Ground state of 6 logarithmic charges on the interval (−1, 2) beside 3 fixed charges

6 classical unit charges move on the interval (−1, 2), with the pair energy −ln|x − x′|. Each also has the energy U(x) = −3 ln|x + 1| − 2 ln|x| − (1/2) ln|x − 2|, from a charge 3 fixed at −1, a charge 2 fixed at 0 and a charge 1/2 fixed at 2. Find the lowest energy E₀, and how many charges lie on each side of 0.

Bounds, including the cost of any other n, are rounded outwards (lower ones down, upper ones up). Gaps come from the printed bounds.

With the order fixed, and the number n of charges left of 0, every term is convex, so the energy lies above its tangent plane and a stationary point is that sector's minimum. Following Stieltjes, let y = Π(x − x_i). The force on x_i from the other mobile charges is y″/(2y′), and must equal U′ = −3/(x + 1) − 2/x − (1/2)/(x − 2). So (x³ − x² − 2x)y″ + (11x² − 15x − 8)y′ vanishes at all 6 zeros of y, and is a multiple of y. The leading power fixes the factor as 96x + λ, with λ still free.

Moving 96xy to the left leaves a tridiagonal eigenvalue problem for λ:
1 ↦ −96x
x ↦ −85x² − 15x − 8
x² ↦ −72x³ − 32x² − 20x
x³ ↦ −57x⁴ − 51x³ − 36x²
x⁴ ↦ −40x⁵ − 72x⁴ − 56x³
x⁵ ↦ −21x⁶ − 95x⁵ − 80x⁴
x⁶ ↦ −120x⁶ − 108x⁵
The leading minors of λ minus this matrix, by the three-term recursion, are
λ
λ² + 15λ − 768
λ³ + 47λ² − 1988λ − 24576
λ⁴ + 98λ³ − 2183λ² − 164844λ + 737280
λ⁵ + 170λ⁴ + 1681λ³ − 472044λ² − 4785792λ + 131530752
λ⁶ + 265λ⁵ + 14631λ⁴ − 625949λ³ − 42644372λ² + 204381312λ + 10136125440
λ⁷ + 385λ⁶ + 44163λ⁵ + 744211λ⁴ − 121570760λ³ − 3842347536λ² + 45516059136λ + 918023307264

The last has 7 real roots. Each gives a y with a different n, as isolating its zeros in interval arithmetic shows, so every sector is covered. Σx and E use the unrounded zeros.
λ | Σx | zeros | n | E, at least
−177.168 | −2.722 | −0.831, −0.685, −0.525, −0.365, −0.218, −0.098 | 6 | 41.0494
−128.525 | −0.406 | −0.802, −0.633, −0.452, −0.276, −0.126, 1.883 | 5 | 22.9089
−84.917 | 1.671 | −0.765, −0.566, −0.359, −0.169, 1.604, 1.927 | 4 | 9.6108
−46.298 | 3.51 | −0.716, −0.479, −0.239, 1.288, 1.712, 1.945 | 3 | 0.4811
−12.407 | 5.123 | −0.65, −0.355, 0.974, 1.435, 1.765, 1.955 | 2 | −4.9709
17.749 | 6.559 | −0.544, 0.689, 1.14, 1.517, 1.798, 1.961 | 1 | −7.101332
46.567 | 7.932 | 0.461, 0.863, 1.246, 1.574, 1.821, 1.965 | 0 | −6.0181
Each sector attains its E, so −7.101332 ≤ E₀ ≤ −7.101331, with n = 1. Any other n costs at least 1.0 more. For n = 1, y ≈ x⁶ − 6.559x⁵ + 15.79x⁴ − 15.65x³ + 2.667x² + 5.069x − 2.285.

Cluster bounds, for comparison. Averaging over all subsets of m charges, E is 30/(m(m − 1)) times the mean energy of a subset in the weaker field tU, with t = (m − 1)/5. The same equation gives a subset's minimum. The last column is the gap per pair, relative to the unit coupling.
m | t | best positions | minimum | factor | lower bound | gap
2 | 1/5 | 0.716, 1.92 | −1.05232 | 15 | −15.785 | 58%
3 | 2/5 | −0.531, 1.247, 1.926 | −2.24139 | 5 | −11.207 | 27%
4 | 3/5 | −0.538, 0.948, 1.584, 1.945 | −3.75047 | 5/2 | −9.377 | 15%
5 | 4/5 | −0.542, 0.788, 1.322, 1.725, 1.955 | −5.38459 | 3/2 | −8.077 | 6.5%